Blume–Emery–Griffiths model on the stacked triangular lattice, with J₁, J₂, K₁ and D

The infinite stacked triangular lattice consists of the integer points (x, y, z), with metric R² = x² + xy + y² + 2z². Each site has a spin S = 0 or ±1, and H = Σ J SᵢSⱼ + Σ K Sᵢ²Sⱼ² + Σ D Sᵢ², counting each pair once, with couplings labelled by symmetry class.

class | R² | example | pairs per site
1 | 1 | (0,0,0) to (1,0,0) | 3
2 | 2 | (0,0,0) to (0,0,1) | 1

Bound the ground-state energy per site, E₀, for (J₁, J₂, K₁, D) = (4, −3, 3, 1), (2, 2, 1, 1), (3, 1, −2, 1) and (4, −1, −2, 1).

With spatial averages Q = ⟨S²⟩, C = ⟨SᵢSⱼ⟩ and X = ⟨Sᵢ²Sⱼ²⟩, the energy per site is E = 3J₁C₁ + J₂C₂ + 3K₁X₁ + DQ. An inequality that holds in every state of a small cluster can be averaged over all the cluster's symmetry images. That makes it a linear constraint on these moments in any configuration, periodic or not. Below, a, b, c, … are the values on a cluster's sites, in order, and brackets give the classes of their pairs. Each step adds a constraint that the last optimum violates, and minimizes E again. The steps were picked from a wider search, with the final certificate known.

For (4, −3, 3, 1), E = Q + 12C₁ − 3C₂ + 9X₁. Term by term, E ≥ −15 at the moments (Q, C₁, C₂, X₁) = (0, −1, 1, 0).
On the pair a (0,0,0), b (0,0,1) [in class 2], the integer N = a−b has ⟨N⟩ = 0 and ⟨N²⟩ = 2Q − 2C₂, so N(N−1) ≥ 0 gives L₁ = Q − C₂ ≥ 0. It was −1 at the last optimum; now linear programming gives E ≥ −14 at (1, −1, 1, 0).
On (0,0,0), (1,0,0) [in class 1], ab + a²b² ≥ 0 in all 3² states, so L₂ = C₁ + X₁ ≥ 0. It was −1; now E ≥ −5 at (1, −1, 1, 1).
On the equilateral triangle a (0,0,0), b (1,0,0), c (0,1,0) [all pairs in class 1], 2a² + 2b² + 2c² + 3ab + 3ac + 3bc − a²b² − a²c² − b²c² ≥ 0 in all 3³ states, so L₃ = 2Q + 3C₁ − X₁ ≥ 0. It was −2; now E ≥ −7/2 at (1, −1/2, 1, 1/2).
On the sites of L₂, −a² − b² + a²b² ≥ −1 in all 3² states, so L₄ = 1 − 2Q + X₁ ≥ 0. It was −1/2; now E ≥ −7/3 at (2/3, −1/3, 2/3, 1/3).
The certificate is E + 7/3 = 3L₁ + 8L₂ + (4/3)L₃ + (7/3)L₄, in which no term is negative. From above, a search of periodic cells suggests S = −1 where x − y ≡ 0 mod 3; S = +1 for 1; otherwise S = 0 (3-site cell). Per cell SᵢSⱼ sums to −3 over 9 and 2 over 3 pairs, which matches the optimum, so E₀ = −7/3.
Relative to the ordering energy (a uniformly random configuration’s energy minus this one’s), 14/3 + 7/3 = 7, the gap went 181%, 167%, 38%, 17%, 0, and dropping one constraint reopens it to 14% (L₁), 38% (L₂), 38% (L₃) or 17% (L₄). For general couplings the multipliers are −J₂ on L₁, (J₂ + 6K₁ + D)/2 on L₂, (6J₁ − J₂ − 6K₁ − D)/6 on L₃ and (3J₁ − 2J₂ − 3K₁ − 2D)/3 on L₄. Varying K₁ alone, the proof holds for 1/3 ≤ K₁ ≤ 13/3. Below 1/3 the structure is beaten by S = −1 where y ≡ 0 mod 2; otherwise S = +1 (2-site cell), with moments (1, −1/3, 1, 1).

For (2, 2, 1, 1), E = Q + 6C₁ + 2C₂ + 3X₁. With L₁ to L₄, E ≥ −7/3 at (2/3, −1/3, −1, 1/3).
On the sites of L₁, a² + b² + 2ab ≥ 0 in all 3² states, so L₅ = Q + C₂ ≥ 0. It was −1/3; now E ≥ −5/3 at (2/3, −1/3, −2/3, 1/3).
The certificate is E + 5/3 = (5/2)L₂ + (7/6)L₃ + (5/3)L₄ + 2L₅. Take S = −1 where 2x − 2y + 3z ≡ 0, 1 mod 6; S = +1 for 3, 4; otherwise S = 0 (6-site cell). Per cell SᵢSⱼ sums to −6 over 18 and −4 over 6 pairs, which matches the optimum, so E₀ = −5/3.
Relative to the ordering energy, 2 + 5/3 = 11/3, the gap went 18%, 0, and dropping one constraint reopens it to 23% (L₂), 64% (L₃), 23% (L₄) or 18% (L₅). The simpler choice of S = 0 everywhere has moments (0, 0, 0, 0), so the certificate's nonzero term is L₄ = 1, and it lies (5/3)·1 = 5/3 above the lower bound.

For (3, 1, −2, 1), E = Q + 9C₁ + C₂ − 6X₁. With L₁ to L₅, E ≥ −9 at (1, −1/3, −1, 1).
The certificate is E + 9 = 3L₃ + 5(1 − Q) + (1 + C₂) + 3(1 − X₁). Take S = −1 where y + z ≡ 0 mod 2; otherwise S = +1 (2-site cell). Per cell SᵢSⱼ sums to −2 over 6 and −2 over 2 pairs, which matches the optimum, so E₀ = −9.
Relative to the ordering energy, −2 + 9 = 7, dropping one constraint reopens the gap to 86% (L₃). For general couplings the multipliers are J₁ on L₃, 2J₁ − D on (1 − Q), J₂ on (1 + C₂) and −J₁ − 3K₁ on (1 − X₁). Varying K₁ alone, the proof holds for K₁ ≤ −1.

For (4, −1, −2, 1), E = Q + 12C₁ − C₂ − 6X₁. With L₁ to L₅, E ≥ −10 at (1, −1/3, 1, 1).
The certificate is E + 10 = 4L₃ + 7(1 − Q) + (1 − C₂) + 2(1 − X₁). Take S = −1 where y ≡ 0 mod 2; otherwise S = +1 (2-site cell). Per cell SᵢSⱼ sums to −2 over 6 and 2 over 2 pairs, which matches the optimum, so E₀ = −10.
Relative to the ordering energy, −2 + 10 = 8, dropping one constraint reopens the gap to 100% (L₃). As C₁ = −1/3 + (1/3)L₃ + (2/3)(1 − Q) − (1/3)(1 − X₁), any configuration within ε of E₀ has −1/3 − (1/6)ε ≤ C₁ ≤ −1/3 + (2/21)ε.

The searches whose results were kept took 0.4 s.